Spectral gap of a quantum graph with seven vertices and 14 wires

The wires are AF, BF, CE, CG, DE, FG of length 1; AB, AD, BC, BE, DG, EF, EG of length 2; AC of length 3. The Hamiltonian is −d²/dx², with ψ continuous and outgoing slopes that add up to zero at each vertex, so λ₁ = 0. Bound the gap λ₂. How far does it rise when two vertices are merged?

Bounds are rounded outwards (lower ones down, upper ones up). Percentages and ratios come from the printed bounds.

No single cut disconnects the graph, so rearrangement compares it with a ring of the same length 23: λ₂ ≥ 4π²/529 ≥ 0.0746.

From above, take ψ linear on each wire, with A = 12, B = 9, C = −3, D = −9, E = −8, F = 4, G = −9.

wire | ℓ | ∫ψ′² | ∫ψ | ∫ψ²
AB | 2 | 9/2 | 21 | 222
AC | 3 | 75 | 27/2 | 117
AD | 2 | 441/2 | 3 | 78
AF | 1 | 64 | 8 | 208/3
BC | 2 | 72 | 6 | 42
BE | 2 | 289/2 | 1 | 146/3
BF | 1 | 25 | 13/2 | 133/3
CE | 1 | 25 | −11/2 | 97/3
CG | 1 | 36 | −6 | 39
DE | 1 | 1 | −17/2 | 217/3
DG | 2 | 0 | −18 | 162
EF | 2 | 72 | −4 | 32
EG | 2 | 1/2 | −17 | 434/3
FG | 1 | 169 | −5/2 | 61/3
all | 23 | 909 | −5/2 | 1124

With its mean removed, λ₂ ≤ 909/(1124 − (−5/2)²/23) = 9292/11487 ≤ 0.8090.

On all such functions, ∫ψ′² − 0.78∫ψ² has the diagonal (0.2533, 0.68, 1.013, 0.7, 1.42, 2.2, 1.44) and the off-diagonals −1.13 for ℓ = 1, −0.76 for ℓ = 2 and −0.7233 for ℓ = 3. Of its pivots 0.253, −1.60, 4.31, 0.737, 1.73, 2.45, 0.377, one is negative, so these functions' gap exceeds 0.78. The rest of a general ψ vanishes at the vertices, adds its energy without a cross term, and costs at least π²/9. By Cauchy–Schwarz, 1/λ₂ ≤ 1/0.78 + 9/π², so λ₂ ≥ 0.4558. Dividing the wires into equal elements, the same two arguments give:

length | nodes | lower | upper | width/upper | time
1 | 16 | 0.634 | 0.678 | 6.5% | 1 ms
1/2 | 39 | 0.640 | 0.652 | 1.8% | 2 ms
1/4 | 85 | 0.6420 | 0.6447 | 0.42% | 7 ms
1/8 | 177 | 0.64236 | 0.64303 | 0.10% | 30 ms

On a wire of length ℓ, a solution of energy k² is fixed by its end values, which allows an exact count. The number of levels below k² is Σ⌊kℓ/π⌋ plus the number of negative Gaussian pivots of the vertex matrix with diagonal Σ cot kℓ and off-diagonals −1/sin kℓ.

Here every kℓ is below π, so only the pivots count.

k | pivots, A to G | count
0.80155 | −0.198, 5.92, 4.81, 0.850, 1.45, 3.10, 7.7×10⁻⁵ | 1
0.80156 | −0.198, 5.91, 4.81, 0.850, 1.44, 3.10, −0.00039 | 2

The count alone gives 0.642482 ≤ λ₂ ≤ 0.642499, and its lower bound is 8.6 times the first one.

Merging is one constraint, so the new gap lies between λ₂ and λ₃. The same count gives λ₃ ≤ 0.7813, and is repeated for seven of the 21 pairs, starting where the trial ψ differs most.

merged | trial ψ at its vertices | new λ₂ ≥ | new λ₂ ≤ | change of midpoint
A with D | 12, −9 | 0.76942 | 0.76943 | +20%
B with D | 9, −9 | 0.67451 | 0.67452 | +5.0%
A with C | 12, −3 | 0.67746 | 0.67747 | +5.4%
B with C | 9, −3 | 0.65342 | 0.65343 | +1.7%
C with F | −3, 4 | 0.64368 | 0.64369 | +0.19%
B with F | 9, 4 | 0.65242 | 0.65243 | +1.5%
D with E | −9, −8 | 0.64285 | 0.64286 | +0.06%

Among these, the largest rise is 20%, for A with D.